The saturation field of the Hubbard model of poly(vinylidene 2,5-pyrazinylene)

An infinite chain of C6H4N2 units is modelled by one π orbital on each of the sites A, B, C, E, F, L (carbon); D, G (imine nitrogen). Each cell's bonds, with the far end's cell offset in brackets, are of five types:
  α: A–B, with t = 2.6
  β: C–D, F–G, with t = 2.4
  γ: C–L, E–F, with t = 2.4
  δ: D–E, G–L, with t = 2.4
  ζ: A–C, F–A(1), with t = 2.2
Coordination numbers are 3 for A, C and F, 1 for B, and 2 for D, E, G and L.

  H = −Σ_bonds t T_ij + Σ_sites [(U/2) q_i² + ε q_i],

with T_ij = Σ_σ (c†_iσ c_jσ + h.c.) and q_i = n_i − 1. Here U = 4; ε = 0 on A, B, C, E, F and L; ε = −1.2 on D and G. Energies are in eV. There is n = 1 electron per site. A field adds −ω times the total Sᶻ. What is the least ω = ω_c at which the state with all spins up is a ground state?

Bounds are rounded outwards (lower ones down, upper ones up), and Lanczos's values of Δ up. Percentages come from the printed bounds.

A lower bound on ω_c. The polarized state cannot hop, and is an eigenstate of H with energy 0 per site. If one flipped spin changes H by Δ, a dilute gas of them wins for ω < −Δ. Apply −2 S⁻_A + 2 S⁻_C − S⁻_D + S⁻_E − 2 S⁻_F + S⁻_G − S⁻_L, summed over the cells R with phase exp(ikR) at k = π. Lanczos's recursion from this state has the diagonal elements 0, 4, ≈3.8986, ≈4.1611, ≈3.8208 and squared couplings 54.42, ≈35.919, ≈40.444, ≈22.646. Numbers marked ≈ are rounded from exact fractions, which the later steps use. Two vectors give Δ = 2 − √(4 + 54.42) ≤ −5.6432, and further ones −7.0290, −7.6064 and −7.7525.
A larger basis has every configuration, up to translation, that H reaches in a few steps from a flip within one site. With 160 of them, the lowest Δ is about −7.440 at k = 0, −7.571 at π/6, −7.681 at π/3, −7.768 at π/2, −7.831 at 2π/3, −7.869 at 5π/6 and −7.881 at π. At k = π the proved bounds are:
steps | configurations | ω_c is at least
1 | 26 | 5.7370
2 | 52 | 7.0595
3 | 82 | 7.6408
4 | 110 | 7.7855
6 | 160 | 7.8810
9 | 238 | 7.9061
12 | 312 | 7.9098
The flip can also fall apart. A hole at k = π changes H by at most −3.4668, and a distant down electron at k = 0 by at most −3.9599, so ω_c ≥ 7.4267, which is no better.

An upper bound. Spread the terms of one cell of H − ωSᶻ − μ Σ q_i over equivalent places in a cluster operator h, or in several (I, II, …). The whole is then a positive sum of symmetric copies of these, so if all spins up is lowest in each, it is an exact ground state. The table has the least ω for which this was proved, with each type of term's total shared equally and with the shares optimized. In equal sharing, each of several clusters counts once for every symmetric copy that it has per cell. The equivalent sites are C ~ F, D ~ G and E ~ L. Sites are named by position, so B1 is site B of cell 1.
row | sites | bonds | equal weights | optimized | excess over 7.9098 | seconds
(a) | C0 D0 L0; A0 B0 C0; C0 D0 E0 | 1β 1γ; 1α 1ζ; 1β 1δ | 11.100 | 9.074 | 15% | 1
(b) | C0 D0 E0; A0 B0 C0; C0 G0 L0 | 1β 1δ; 1α 1ζ; 1γ 1δ | 10.678 | 9.074 | 15% | 0.8
(c) | C0 D0 E0 L0; A0 B0 C0 D0 | 1β 1γ 1δ; 1α 1β 1ζ | 9.733 | 8.846 | 12% | 0.6
(d) | C0 D0 E0 F0; F0 A1 B1 C1 | 1β 1γ 1δ; 1α 2ζ | 9.324 | 8.671 | 9.6% | 0.3
(e) | A0 B0 C0 D0 L0; C0 D0 E0 G0 L0 | 1α 1β 1γ 1ζ; 1β 1γ 2δ | 10.180 | 8.629 | 9.1% | 0.9
(f) | A0 C0 D0 E0 L0; A0 B0 C0 D0 L0 | 1β 1γ 1δ 1ζ; 1α 1β 1γ 1ζ | 10.958 | 8.564 | 8.3% | 1
(g) | A0 B0 C0 D0 E0 L0 | 1α 1β 1γ 1δ 1ζ | 8.623 | 8.499 | 7.4% | 0.5
(h) | A0 B0 C0 D0 E0 G0 L0 | 1α 1β 1γ 2δ 1ζ | 9.628 | 8.386 | 6.0% | 3
(i) | D0 E0 F0 G0 A1 B1 C1 | 1α 1β 1γ 1δ 2ζ | 10.882 | 8.321 | 5.2% | 3

Row (d), with sites numbered from 1 as listed, has bonds β 12, γ 34, δ 23 in I and α 23, ζ 12 24 in II. At ω = 8.68 and μ = −0.541, take
  h on I = −4.8 T_12 − 4.8 T_34 − 4.8 T_23 + 0.912 q_1² + 0.9 q_4² + 4 q_2² + 4 q_3² − 1.318 q_2 + 0.223 q_1 − 0.175 q_4 + 1.082 q_3 − 5.651 Sᶻ_1 − 5.642 Sᶻ_4 − 17.36 Sᶻ_2 − 17.36 Sᶻ_3.
  h on II = −2.6 T_23 − 4.4(T_12 + T_24)/2 + 2 q_2² + 2 q_3² + 2.188(q_1² + q_4²)/2 + 0.541 q_2 + 0.541 q_3 + 1.034(q_1 + q_4)/2 − 8.68 Sᶻ_2 − 8.68 Sᶻ_3 − 6.067(Sᶻ_1 + Sᶻ_4)/2.
All spins up has −23.0065 and −11.7135. With Sᶻ lower by ½, 1, 3/2, … the lowest levels exceed that by about 0.53, 0.01, 1.64, 2.35, 11.48, 18.80, 34.00, 46.01 on I; 0.003, 0.006, 1.46, 2.77, 6.56, 9.61, 16.93, 23.43 on II. So ω_c ≤ 8.68. The table's 8.671 has a separate certificate, not shown, with less rounded coefficients.

Row (g) has bonds α 12, β 34, γ 36, δ 45, ζ 13. At ω = 8.5 and μ = −0.762, take
  h = −2.6 T_12 − 4.8 T_34 − 4.8 T_36 − 4.8 T_45 − 4.4 T_13 + 2 q_1² + 2 q_2² + 4 q_3² + 4 q_4² + 0.893 q_5² + 3.107 q_6² − 0.876 q_4 + 0.762 q_1 + 0.762 q_2 + 1.524 q_3 + 1.119 q_5 + 0.405 q_6 − 8.5 Sᶻ_1 − 8.5 Sᶻ_2 − 17 Sᶻ_3 − 17 Sᶻ_4 − 7.665 Sᶻ_5 − 9.335 Sᶻ_6.
All spins up has −34. The levels exceed that by about 0.0009, 0.002, 1.49, 3.55, 7.07, 10.13, 15.86, 21.29, 30.77, 39.55, 54.71, 68.00. So ω_c ≤ 8.5. The table's 8.499 has a separate certificate.

Row (i) is best, and equal weights reach only 8.623. Result: 7.9098 ≤ ω_c ≤ 8.321 eV. So no larger complex can lie more than 0.4112 per flip below the best of the trial states. The upper bound comes from row (i), by a separate certificate that is not shown.